Two charged anyons with statistics parameter 1/4 in a trap, between two solvable couplings

Two anyons in a plane gain the phase exp(iπα), α = 1/4, on exchange, and their wavefunction vanishes at contact. They have H = ½(p₁² + p₂² + r₁² + r₂²) + V in oscillator units, with V = 6/r at distance r. E is the lowest level with relative angular momentum α and an unexcited centre of mass.

Bounds are rounded outwards (lower ones down, upper ones up), and λ's fraction of the way between the solvable couplings is rounded down. Relative errors come from the printed numbers.

Write the state as f(r) times the free r^(1/4) exp(−r²/4). On f, H = 9/4 + K + V, and means ⟨…⟩ have the weight r^(3/2) exp(−r²/2). Here Krᵏ = k rᵏ − k(k + 1/2) rᵏ⁻². With V = λ/r and ε = E − 9/4, f = Σcₖrᵏ needs k(k + 1/2)cₖ = λcₖ₋₁ + (k − 2 − ε)cₖ₋₂, with c₀ = 1.

To end at degree 3 the series needs ε = 3, and then c₁ = (2/3)λ, c₂ = −3/5 + (2/15)λ², c₃ = −(58/315)λ + (4/315)λ³ and c₄ = 1/30 − (10/567)λ² + (2/2835)λ⁴. The largest zero of c₄, λ² = 25/2 + √109, λ ≈ 4.78960, gives the nodeless ground state f ≈ 1 + 3.193r + 2.459r² + 0.5133r³.

To end at degree 4 the series needs ε = 4, and then c₁ = (2/3)λ, c₂ = −4/5 + (2/15)λ², c₃ = −(4/15)λ + (4/315)λ³, c₄ = 4/45 − (4/135)λ² + (2/2835)λ⁴ and c₅ = (32/2475)λ − (16/10395)λ³ + (4/155925)λ⁵. The largest zero of c₅, λ² = 30 + √396, λ ≈ 7.06398, gives likewise f ≈ 1 + 4.709r + 5.853r² + 2.592r³ + 0.3670r⁴.

ε(λ) is concave, being a minimum of linear functions, and λ = 6 lies at least 0.53218 of the way from 4.78960 to 7.06398, so ε ≥ 3 + 0.53218 ≥ 3.532. The two exact states, used as trial states, give the tangents 3 + 1.2104 × 0.47063 ≤ 3.570 and 4 − 1.06398 × 0.41360 ≤ 3.560, whose slopes are their means of 1/r. The chord can be rescaled. Give the first problem 0.48 of the relative kinetic energy and 0.415 of the trap, and the second the rest. They use 4.78960(0.48³ × 0.415)^¼ + 7.06398(0.52³ × 0.585)^¼ ≈ 5.9999 of λ, so ε ≥ (17/4)√(0.48 × 0.415) + (21/4)√(0.52 × 0.585) − 5/4 ≥ 3.5424.

At λ = 6 itself, take ε = 3.51, the best from a scan, and stop at degree 4, working with exact coefficients and rounding only for display:
f ≈ 1 + 4r + 4.098r² + 1.3855r³ + 0.11806r⁴
(K + V − 3.51)f ≈ 0.001770r³ + 0.05785r⁴.
Both are positive, so Barta gives ε ≥ 3.51.
With 3.827 and degree 3:
f ≈ 1 + 4r + 4.0346r² + 1.2285r³
(K + V − 3.827)f ≈ −1.420×10⁻⁵r² − 1.016r³.
Their signs differ everywhere, so the mean energy is lower and ε ≤ 3.827.

⟨Krᵏ⟩ = 0 and ⟨r⟩ = μ = √2 Γ(7/4)/Γ(5/4) ≈ 1.433966 give ⟨r²⟩ = 5/2, ⟨r³⟩ = (7/2)μ, ⟨r⁴⟩ = 45/4, ⟨r⁵⟩ = (77/4)μ, ⟨r⁶⟩ = 585/8, ⟨r⁷⟩ = (1155/8)μ and ⟨r⁸⟩ = 9945/16. So Barta's unrounded f has ⟨f²⟩ ≈ 1194.8, mean 3.51 + 0.0382722 and variance 0.0003121. The series ends at degree 5 with one change of sign at λ ≈ 5.244, where the second level is therefore at least 5, and it rises with λ, so Temple subtracts 0.0003121/(5 − 3.5482722).

Against the estimate ε ≈ 3.54809802 from 14 powers:
method | ε | relative error
chord | ≥ 3.532 | 0.45%
rescaled chord | ≥ 3.5424 | 0.16%
series of degree 4 | ≥ 3.51 | 1.1%
Temple | ≥ 3.548057 | 0.0012%
better tangent | ≤ 3.560 | 0.34%
series of degree 3 | ≤ 3.827 | 7.9%
mean of Barta's f | ≤ 3.54828 | 0.0051%
Hence 5.798057 ≤ E ≤ 5.79828.